The best shape of cluster for the spinless t–V model on the cubic lattice of linked octahedra at n = 1/2

Spinless fermions move on an infinite three-dimensional lattice with sites A, B, C, D, E and F in each cell. Each cell's bonds, with the far end's cell offset in brackets, are of two types:
  α: A–B, A–C, A–E, A–F, B–C, B–D, B–F, C–D, C–E, D–E, D–F, E–F
  β: A–D(1,0,0), B–E(0,1,0), C–F(0,0,1)
Each site has five bonds.

  H = Σ_bonds [−t T_ij + V q_i q_j],

with T_ij = c†_i c_j + h.c. and q_i = n_i − ½. Here t = 1 and V = 4. There are n = 1/2 fermions per site, or 3 per cell, and e is the ground-state energy per site.

Which of these clusters of five sites gives the highest lower bound on e? Sites are named by position, so B100 is site B of cell (1,0,0).
  (a) A000 A100 B100 D100 D200
  (b) A000 B000 A010 E010 D100
  (c) A000 B000 D000 E010 D100
  (d) A000 B000 D000 A010 E010
  (e) A000 B000 C000 F001 E010
  (f) A000 B000 C000 A001 F001
  (g) A000 B000 D000 E000 E010
  (h) A000 B000 C000 D000 D100
  (i) A000 B000 C000 D000 F001

Bounds are rounded outwards (lower ones down, upper ones up), and a tiny safety margin can shift even round values. Gaps come from the printed numbers.

Averaging a ground state over the lattice's symmetries keeps its energy and gives equivalent terms equal means. All sites are equivalent. So if a cluster operator h has the same total coefficient, for each type of term, as one cell of H − μ Σ q_i, then 6e = ⟨h⟩, which is at least the lowest level λ of h over all sectors of particle number. Each bound has its own best μ, and a cluster's means refer to a mixture of the lowest states of h with the right density. A cell has twelve α bonds and three β bonds, so with the sites numbered as listed, equal weights are:
cluster | bonds | shape | weight of a bond (α, β) | of a site
(a) | α 23 34, β 14 25 | path | 6, 3/2 | 6/5
(b) | α 12 34, β 15 24 | path | 6, 3/2 | 6/5
(c) | α 12 23, β 15 24 | tree | 6, 3/2 | 6/5
(d) | α 12 23 45, β 25 | tree | 4, 3 | 6/5
(e) | α 12 13 23, β 25 34 | triangle, two dangling sites | 4, 3/2 | 6/5
(f) | α 12 13 23 45, β 35 | triangle, two dangling sites | 3, 3 | 6/5
(g) | α 12 14 23 34, β 25 | 4-ring, one dangling site | 3, 3 | 6/5
(h) | α 12 13 23 24 34, β 15 | two triangles, one dangling site | 12/5, 3 | 6/5
(i) | α 12 13 23 24 34, β 35 | two triangles, one dangling site | 12/5, 3 | 6/5

Upper bounds come from trial states. Uncorrelated sites, filled at random, have energy 0. A Hartree–Fock state in a doubled cell (densities that differ by up to 0.88 on equivalent sites) gives e ≤ −1.5391. Separate rods holding 13/15 of the bonds, in matrix-product states of bond dimension 20, give e ≤ −1.2617. A gap is the distance from a lower bound to −1.5391, relative to the energy 1.5391 gained over the uncorrelated sites.

Each bound is at its best μ. N lists the particle numbers in one optimal mixture, with uncertified probabilities.
cluster | equal weights | optimized weights | gap | N | seconds
(a) | −3.2546 | −3.2546 | 111% | 2 (0.50), 3 (0.50) | 0.1
(b) | −4.0674 | −4.0486 | 163% | 2 (0.50), 3 (0.50) | <0.1
(c) | −3.1857 | −3.0982 | 101% | 1 (0.04), 2 (0.46), 3 (0.46), 4 (0.04) | <0.1
(d) | −3.2968 | −3.0681 | 99% | 1 (0.03), 2 (0.47), 3 (0.47), 4 (0.03) | <0.1
(e) | −2.2925 | −2.1702 | 41% | 2 (0.50), 3 (0.50) | <0.1
(f) | −2.5452 | −2.1817 | 42% | 1 (0.011), 2 (0.496), 3 (0.475), 4 (0.018) | <0.1
(g) | −2.9850 | −2.9169 | 90% | 2 (0.496), 3 (0.495), others (0.009) | <0.1
(h) | −2.3172 | −2.0998 | 36% | 2 (0.50), 3 (0.50) | <0.1
(i) | −2.3469 | −1.9552 | 27% | 1 (0.06), 2 (0.44), 3 (0.43), 4 (0.07) | <0.1

Cluster (i) is best after optimization, while with equal weights (e) is best. Here a cluster with more bonds always gives the better optimized bound. Reweighting helps (i) most, by 0.3917.

The weights of (b), at μ = 0, round to
  h = −10.55 T_12 − 1.45 T_34 − 1.45 T_15 − 1.55 T_24 + 46.67 q_1 q_2 + 1.33 q_3 q_4 + 5.55 q_1 q_5 + 6.45 q_2 q_4.
With 0, 1, 2, … fermions the lowest levels are about 15.00, −21.95, −24.291, −24.291, −21.95, 15.00. The proved minimum gives e ≥ −24.2913/6 ≥ −4.0486.

The weights of (h), at μ = 0.37, round to
  h = −9.09(T_12 + T_13)/2 − 0.89 T_23 − 2.02(T_24 + T_34)/2 − 3 T_15 + 18.79(q_1 q_2 + q_1 q_3)/2 + 16.04 q_2 q_3 + 13.17(q_2 q_4 + q_3 q_4)/2 + 12 q_1 q_5 + 0.09 q_1 − 3.64(q_2 + q_3)/2 − 0.26 q_4 + 1.59 q_5.
The levels are about 16.11, −7.80, −12.601, −12.597, −7.47, 13.89. The proved minimum gives e ≥ −12.6011/6 ≥ −2.1002. A separate certificate, not shown, has less rounded coefficients, and its own minimum over all particle numbers gives −2.0998.

For (i), at μ = 0.29, h is the sum over rows of the coefficient times the average of the operators.
operators | equal share | mean at equal shares (uncertified) | optimized coefficient, rounded
T_ij on α bonds, total −12:
  T_12, T_24 | 2/5 | 0.54 | −2.31
  T_13, T_34 | 2/5 | 0.22 | −6.97
  T_23 | 1/5 | 0.11 | −2.72
q_i q_j on α bonds, total 48:
  q_1 q_2, q_2 q_4 | 2/5 | −0.19 | 11.23
  q_1 q_3, q_3 q_4 | 2/5 | −0.12 | 18.36
  q_2 q_3 | 1/5 | 0.08 | 18.41
q_i, total −1.74:
  q_1, q_4 | 2/5 | −0.02 | −0.76
  q_2 | 1/5 | 0.01 | −1.49
  q_3 | 1/5 | −0.01 | −0.71
  q_5 | 1/5 | 0.04 | 1.22
The terms that leave no choice add −3 T_35 + 12 q_3 q_5.
The levels are about 15.87, −11.722, −11.731, −11.732, −11.740, 14.13. The proved minimum gives e ≥ −11.7401/6 ≥ −1.9567. A separate certificate with less rounded coefficients gives −1.9552. Equal weights let ⟨T_12⟩ exceed ⟨T_23⟩ by 0.43, and the optimum brings both to about 0.36.

The gap 0.4161 of (i) splits among the terms of H by the difference of their uncertified means:
term | coefficient per site | mean in the bound | in the best trial state | part of the gap
T_ij on α bonds | −2 | 0.36269 | 0.15727 | 0.411
T_ij on β bonds | −0.5 | 0.57329 | 0.46248 | 0.055
q_i q_j on α bonds | 8 | −0.07625 | −0.07162 | 0.037
q_i q_j on β bonds | 2 | −0.16658 | −0.21022 | −0.087

Two shapes can share H, each adding its own λ. Pairing (i) with (a), (b), (c), (d), (e), (f), (g) or (h) gains nothing at this precision.

Result: −1.9552 ≤ e ≤ −1.5391, a gap of 27%. The lower bound comes from the separate certificate for cluster (i).

With V set to zero, the optimized bounds become (a) −1.6862, (b) −2.0352, (c) −1.5001, (d) −1.5001, (e) −1.3039, (f) −1.3039, (g) −1.3536, (h) −1.2279 and (i) −1.1800, so the lead is unchanged.